Order of two Bloch levels at k = (0, 0, 1) in a face-centred orthorhombic lattice with space group Fddd

A particle in the infinite continuum has H = −∇² + V, with

V = −2 C₁ + 1.5 C₂
C₁ = sin(x + y) sin z + cos(x − y) cos z
C₂ = cos 4y

The coordinates are the phases bᵢ·r of the conventional cell's reciprocal basis, so ∇² = ∂x² + 0.75∂y² + 1.25∂z², with energies in units of ħ²b₁²/2m. Reciprocal vectors G = (h, j, l) have integer entries that are all even or all odd, and |G|² = h² + 0.75j² + 1.25l².

At Bloch vector k = (0, 0, 1), sector A is odd under (x, y, z) → (x, −y + π/2, −z + π/2) and (−x + π/2, y, −z + π/2). Sector B is even under (x, −y + π/2, −z + π/2), and odd under (−x + π/2, −y + π/2, z). Bound their lowest levels, E_A and E_B, and Δ = E_B − E_A.

Bounds are rounded outwards (lower ones down, upper ones up), and each term in a sum's upper bound is rounded up. Percentages, and bounds on Δ for this V, come from the printed numbers.

Term by term V ≥ −(2×2 + 1.5×1) = −5.5, and subdividing the cell proves V ≥ v = −4.33.

Sector A has symmetrized waves of kinetic energy 1.25, 1.75, 4.25, …, of which five are needed.

function | kinetic energy t | mean square
f₁ = cos z − sin z | 1.25 | 1
f₂ = sin(x + y) − cos(x − y) | 1.75 | 1
f₃ = sin(x + y) sin 2z − cos(x − y) sin 2z | 6.75 | 1/2
f₄ = sin(x + y) cos 2z + cos(x − y) cos 2z | 6.75 | 1/2
f₅ = cos 4y cos z − cos 4y sin z | 13.25 | 1/2

C₁f₁ = −(1/2) f₂ + (1/2) f₃ + (1/2) f₄
C₂f₁ = f₅
Vf₁ = f₂ − f₃ − f₄ + 1.5 f₅

So f₁ has energy θ = 1.25, and squared couplings (after normalization) w₂ = 1² = 1, w₃ = 1²/2 = 0.5, w₄ = 1²/2 = 0.5 and w₅ = 1.5²/2 = 1.125. W = V − v is nonnegative with mean 4.33 in f₁, so Cauchy–Schwarz gives W ≥ |Wf₁⟩⟨Wf₁|/⟨f₁, Wf₁⟩ (Aronszajn). This rank-one term lifts the lowest level of −∇² + v from −3.08 to at least E, for any E between that and the next level, −2.58, at which Σ w/(t + v − E) ≤ 4.33²/(E + 3.08) − 4.33. At E = −2.61 the left side is 1/0.03 + 1/5.03 + 1.125/11.53 ≤ 33.334 + 0.199 + 0.098 = 33.631 and the right is at least 35.561, so E_A ≥ −2.61. V averages 0 in f₂, so f₁ + u f₂ has energy (1.25 + 2 u + 1.75 u²)/(1 + u²), and u = −0.78 gives E_A ≤ 0.47.

Sector B starts at t = 1.75, 4.25, 5.25, …, of which six are needed.

function | t | mean square
g₁ = cos(x + y) − sin(x − y) | 1.75 | 1
g₂ = cos 2y cos z − cos 2y sin z | 4.25 | 1/2
g₃ = cos 2x cos z + cos 2x sin z | 5.25 | 1/2
g₄ = sin(x + 3y) − cos(x − 3y) | 7.75 | 1
g₅ = sin(2x + 2y) sin z − sin(2x − 2y) cos z | 8.25 | 1/2
g₆ = cos(x + 5y) − sin(x − 5y) | 19.75 | 1

C₁g₁ = (1/2) g₂ + (1/2) g₃ + (1/2) g₅
C₂g₁ = −(1/2) g₄ + (1/2) g₆
Vg₁ = −g₂ − g₃ − 0.75 g₄ − g₅ + 0.75 g₆

Here θ = 1.75, and w₂ = 1²/2 = 0.5, w₃ = 1²/2 = 0.5, w₄ = 0.75² = 0.5625, w₅ = 1²/2 = 0.5 and w₆ = 0.75² = 0.5625. Now W has mean 4.33, and E = −0.25 lies between −2.58 and −0.08. The sum is 0.5/0.17 + 0.5/1.17 + 0.5625/3.67 + 0.5/4.17 + 0.5625/15.67 ≤ 2.942 + 0.428 + 0.154 + 0.120 + 0.036 = 3.680, against 4.33²/2.33 − 4.33 ≥ 3.716, so E_B ≥ −0.25. V averages 0.75 in g₂, so g₁ + u g₂ has energy (1.75 − u + 2.5 u²)/(1 + 0.5 u²), and u = 0.29 gives E_B ≤ 1.61.

So far −0.72 ≤ Δ ≤ 4.22, which leaves the order open. Now let P project on a sector's n functions of least kinetic energy, listed above or not. Ritz's upper bound ignores the rest. Schur's lower bound keeps the couplings to them, but lowers V to −4.33 among them. Aronszajn's lowers W = V + 4.33 ≥ 0 to WP(PWP)⁻¹PW, and also bounds the second level, which Temple's inequality needs.

sector | n | Ritz (upper) | Schur | Aronszajn | Temple | (upper − best lower)/splitting | time
A | 1 | 1.25 | −2.85 | −2.61 | no bound | 325% | 4 ms
A | 3 | 0.41 | −0.24 | −0.14 | −4.21 | 46% | 4 ms
A | 7 | 0.23 | 0.05 | 0.07 | −0.56 | 13% | 4 ms
A | 17 | 0.136 | 0.113 | 0.114 | −0.061 | 1.9% | 5 ms
A | 38 | 0.1189 | 0.1175 | 0.1176 | 0.1010 | 0.11% | 8 ms
A | 84 | 0.117810 | 0.117742 | 0.117743 | 0.116073 | 0.0056% | 18 ms
A | 185 | 0.11774772 | 0.11774763 | 0.11774763 | 0.11774402 | 7.6×10⁻⁶% | 68 ms
B | 1 | 1.75 | −0.42 | −0.25 | no bound | 168% | 5 ms
B | 3 | 1.48 | 1.08 | 1.11 | −0.26 | 31% | 4 ms
B | 8 | 1.347 | 1.290 | 1.292 | 1.122 | 4.6% | 4 ms
B | 20 | 1.336 | 1.296 | 1.297 | 1.163 | 3.3% | 5 ms
B | 44 | 1.30570 | 1.30509 | 1.30510 | 1.30037 | 0.051% | 9 ms
B | 99 | 1.305189 | 1.305168 | 1.305168 | 1.304846 | 0.0018% | 22 ms

Hence 1.18742028 ≤ Δ ≤ 1.18744137, and A is lower. Among all the levels at this k (uncertified), E_A is shared by bands 1 and 2 and E_B is shared by bands 3 and 4.

First-order perturbation theory gives Δ = 0.5. Second order gives 1.25 − 1/0.5 − 1/5.5 − 1.125/12 ≈ −1.026 for A, which is provably too low, by about 96% of |Δ|. For B it gives 1.75 − 0.5/2.5 − 0.5/3.5 − 0.5625/6 − 0.5/6.5 − 0.5625/18 ≈ 1.205, which is provably too low, by about 8.4% of |Δ|.

By Hellmann–Feynman, ⟨C⟩ is a level's slope in that term's amplitude. Every term has mean 0 in f₁ and g₁. The means in the converged states are uncertified, and the last column is proved.

term | mean in state A | in state B | Δ without the term
C₁ | 0.72 | 0.31 | [0.469, 0.470]
C₂ | −0.16 | −0.12 | [1.10, 1.11]